A quantum Hall bilayer at total filling 2/3 of graphene's N = 2 Landau level, with Yukawa repulsion

Spin-polarized electrons, half in each of two infinite planes, are confined to graphene's N = 2 Landau level, at total filling ν = 2/3, with no tunnelling. Lengths are in magnetic lengths ℓ, and energies in e²/ℓ. The pair potential is v(r) = exp(−0.15r)/r, with transform v̂(k) = 2π/√(k² + 0.0225). The level's form factor is F = 1 − (3/4)x + (1/16)x², with x = k². Between the layers it is v_o = v(√(r² + d²)), for separations d = 0.2, 0.6 and 3. We bound ε, the least interaction energy per particle less the uniform mean field, in this projected model.

Bounds are rounded outwards: lower ones and their terms down, and upper ones (the trial states' energies) up. Gaps and percentages come from the printed numbers.

A particle has on average aₘ ≥ 0 partners of relative angular momentum m in its own layer, and bₘ ≥ 0 in the other. The guiding centres Rⱼ have three nonnegative structure factors s = ⟨|Σⱼσⱼ exp(ik·Rⱼ)|²⟩/N, averaged over angles. In s₊, σ = 1 and the mean density's peak is removed; in s₋, σ = ±1 by layer; and in sₓ, σ flips the layer. With [f] = ∫s f exp(−x/2) dx, x = k² and Laguerre's Lₘ(x),

aₘ = 2/3 − 2(−1)ᵐ + ([Lₘ]₊ + [Lₘ]₋)/2, bₘ = 2/3 + ([Lₘ]₊ − [Lₘ]₋)/2, [Lₘ]ₓ = (−1)ᵐ(2 − bₘ).

The last relation holds because swapping a pair's labels is, by the statistics, swapping its positions. Likewise aₘ = 0 for even m. With U_± = F²(v̂ ± v̂_o)/(8π), ε = ε₀ + ([U₊]₊ + [U₋]₋)/2, where ε₀ = −½∫(U₊ + U₋) exp(−x/2) dx = −0.29231, rounded down. Since s ≥ 0, any W ≤ U has [W] ≤ [U], and any Y ≥ 0 has [Y] ≥ 0. A certificate is a W whose moment the constraints bound from below. Interval arithmetic proves each inequality for all x > 0.

d = 0.2.
W₊ = 0.013175L₀ + 0.008535L₂ + 0.006965L₃ + 0.00356L₄ + 0.00011L₅ = 0.032345 − 0.052755x + 0.05189x²/2 − 0.022305x³/6 + 0.00411x⁴/24 − 0.00011x⁵/120 ≤ U₊
W₋ = 0.012135L₀ + 0.008515L₂ + 0.006965L₃ + 0.00349L₄ + 0.00011L₅ = 0.031215 − 0.052435x + 0.05145x²/2 − 0.022025x³/6 + 0.00404x⁴/24 − 0.00011x⁵/120 ≤ U₋

x | 0.5 | 1 | 1.5 | 1.9 | 2.4 | 4 | 8.1 | 10.1
U₊ | 0.2648 | 0.0439 | 0.0001 | 0.0126 | 0.0539 | 0.2081 | 0.1304 | 0.0048
W₊ | 0.0120 | 0.0020 | −0.0001 | 0.0025 | 0.0094 | 0.0414 | 0.0369 | 0.0017
U₋ | 0.0191 | 0.0044 | 0.00001 | 0.0017 | 0.0083 | 0.0412 | 0.0362 | 0.0015
W₋ | 0.0110 | 0.0010 | −0.0011 | 0.0014 | 0.0083 | 0.0403 | 0.0361 | −0.0009

So [W₊]₊ + [W₋]₋ = 0.07052 − 0.06469ν + 0.00104b₀ + 0.00002b₂ + 0.01393a₃ + 0.00007b₄ + 0.00022a₅, and ε ≥ −0.29231 + 0.01369 = −0.27862.

d = 0.6.
W₊ = 0.02715L₀ + 0.01751L₂ + 0.01465L₃ + 0.00756L₄ + 0.0006L₅ = 0.06747 − 0.11221x + 0.11282x²/2 − 0.05089x³/6 + 0.01056x⁴/24 − 0.0006x⁵/120 ≤ U₊
W₋ = 0.02548L₀ + 0.01718L₂ + 0.01465L₃ + 0.00732L₄ + 0.0006L₅ = 0.06523 − 0.11059x + 0.11105x²/2 − 0.04993x³/6 + 0.01032x⁴/24 − 0.0006x⁵/120 ≤ U₋

x | 0.5 | 1 | 1.6 | 2 | 4 | 7.1 | 10 | 10.4
U₊ | 0.2339 | 0.0373 | 0.0005 | 0.0157 | 0.1621 | 0.1552 | 0.0057 | 0.0001
W₊ | 0.0244 | 0.0036 | 0.0004 | 0.0077 | 0.0859 | 0.1066 | 0.0047 | 0.0001
U₋ | 0.0499 | 0.0110 | 0.0002 | 0.0063 | 0.0872 | 0.1031 | 0.0042 | 0.0001
W₋ | 0.0228 | 0.0023 | −0.0009 | 0.0063 | 0.0836 | 0.1031 | −0.0098 | −0.0180

So [W₊]₊ + [W₋]₋ = 0.1434 − 0.13494ν + 0.00167b₀ + 0.00033b₂ + 0.0293a₃ + 0.00024b₄ + 0.0012a₅, and ε ≥ −0.2924 + 0.0267 = −0.2657.

d = 3.
W₊ = 0.03475L₀ − 0.00005L₁ + 0.0225L₂ + 0.01995L₃ + 0.01015L₄ + 0.00135L₅ = 0.08865 − 0.15215x + 0.15675x²/2 − 0.07405x³/6 + 0.0169x⁴/24 − 0.00135x⁵/120 ≤ U₊
W₋ = 0.03475L₀ + 0.00005L₁ + 0.0226L₂ + 0.01995L₃ + 0.01025L₄ + 0.00145L₅ = 0.08905 − 0.15335x + 0.15845x²/2 − 0.07545x³/6 + 0.0175x⁴/24 − 0.00145x⁵/120 ≤ U₋
Y = 0.0001L₀ − 0.0001L₁ + 0.0001L₂ + 0.0001L₄ − 0.0001L₅ = 0.0001 − 0.0003x²/2 + 0.0006x³/6 − 0.0004x⁴/24 + 0.0001x⁵/120 ≥ 0

x | 0.5 | 1 | 1.7 | 1.8 | 1.9 | 4 | 7 | 8.6
U₊ | 0.1582 | 0.0253 | 0.0017 | 0.0041 | 0.0073 | 0.1250 | 0.1331 | 0.0583
W₊ | 0.0307 | 0.0032 | 0.0016 | 0.0039 | 0.0067 | 0.1129 | 0.1324 | 0.0494
U₋ | 0.1257 | 0.0230 | 0.0017 | 0.0040 | 0.0071 | 0.1243 | 0.1330 | 0.0583
W₋ | 0.0307 | 0.0031 | 0.0015 | 0.0038 | 0.0066 | 0.1127 | 0.1320 | 0.0515
Y | 0.0001 | 0.00003 | 0.00003 | 0.00004 | 0.00005 | 0.0007 | 0.0010 | 0.0006

So [W₊]₊ + [W₋]₋ − [Y]ₓ = 0.1836 − 0.1773ν + 0.0001b₀ + 0.0399a₃ + 0.0028a₅, and ε ≥ −0.29231 + 0.03270 = −0.25961.

Upper bounds come from Hartree–Fock states. In a coherent one every electron is in the layers' even superposition, and in a staggered one each layer has its own shifted copy of the pattern. One crystal that converged poorly is left out.

State | d = 0.2 | d = 0.6 | d = 3
coherent uniform occupation | −0.1805 | −0.161 | −0.1210
coherent stripes | −0.2351 (period 5.5) | −0.212 (period 5.5) | −0.1592 (period 5.5)
coherent triangular Wigner crystal | −0.2329 (of holes) | −0.211 (of holes) | −0.1584 (of holes)
coherent triangular crystal of 2-particle bubbles | −0.2418 (of holes) | −0.218 (of holes) | −0.1637 (of holes)
coherent triangular crystal of 3-particle bubbles | −0.2299 (of holes) | −0.208 (of holes) | −0.1568 (of holes)
staggered stripes | −0.2280 (period 10.3) | −0.210 (period 6.1) | −0.2100 (period 5.5)
staggered triangular Wigner crystal | −0.2078 | −0.206 | −0.2039
staggered square Wigner crystal | −0.2087 | −0.208 | −0.2071
staggered square crystal of 2-particle bubbles | −0.2260 | −0.223 | −0.2189
coherent triangular crystal of 4-particle bubbles | – | −0.193 (of holes) | −0.1466 (of holes)

Optimized lower bounds follow, first from the pair constraints up to a given m, and last with one group of them left out.

Constraints | d = 0.2 | d = 0.6 | d = 3 | Time
s ≥ 0 alone | −0.2924 | −0.293 | −0.2924 | –
m ≤ 1 | −0.2924 | −0.293 | −0.2924 | 0.07 s
m ≤ 3 | −0.2865 | −0.283 | −0.2813 | 0.1 s
m ≤ 5 | −0.2786 | −0.266 | −0.2589 | 0.2 s
m ≤ 7 | −0.2781 | −0.265 | −0.2586 | 0.3 s
m ≤ 11 | −0.2779 | −0.264 | −0.2582 | 0.4 s
m ≤ 15 | −0.2779 | −0.264 | −0.2579 | 0.6 s
m ≤ 19 | −0.2779 | −0.264 | −0.2576 | 1.3 s
m ≤ 19 without the statistics' zeros | −0.2779 | −0.265 | −0.2586 | –
m ≤ 18 without aₘ ≥ 0 | −0.2912 | −0.291 | −0.2904 | –
m ≤ 19 without bₘ ≥ 0 | −0.2783 | −0.265 | −0.2576 | –
m ≤ 19 without sₓ ≥ 0 | −0.2779 | −0.264 | −0.2576 | –

With gaps relative to the best trial energy:
At d = 0.2, −0.2779 ≤ ε ≤ −0.2418 (15%).
At d = 0.6, −0.264 ≤ ε ≤ −0.223 (18%).
At d = 3, −0.2576 ≤ ε ≤ −0.2189 (18%).

The first amplitudes at the relaxations' optima are uncertified, and 0 means under 0.0005.

m | 0 | 1 | 2 | 3 | 4 | 5 | 6 | 7
pseudopotential Vₘ in a layer | 0.423 | 0.282 | 0.279 | 0.234 | 0.183 | 0.138 | 0.114 | 0.0978
d = 0.2, Vₘ across | 0.385 | 0.273 | 0.257 | 0.217 | 0.174 | 0.137 | 0.114 | 0.0975
d = 0.2, aₘ | 0 | 0.27 | 0 | 0 | 0 | 4.51 | 0 | 0.80
d = 0.2, bₘ | 0 | 2.38 | 0 | 0.92 | 0 | 0 | 0 | 0
d = 0.6, Vₘ across | 0.323 | 0.249 | 0.221 | 0.189 | 0.157 | 0.130 | 0.110 | 0.0954
d = 0.6, aₘ | 0 | 0.62 | 0 | 0 | 0 | 1.27 | 0 | 4.86
d = 0.6, bₘ | 0.09 | 1.94 | 0 | 0.39 | 1.85 | 0.45 | 0 | 0
d = 3, Vₘ across | 0.134 | 0.119 | 0.107 | 0.0963 | 0.0870 | 0.0788 | 0.0717 | 0.0656
d = 3, aₘ | 0 | 0.83 | 0 | 0 | 0 | 0.12 | 0 | 5.60
d = 3, bₘ | 0.04 | 1.70 | 0 | 0.60 | 2.61 | 0.11 | 0 | 0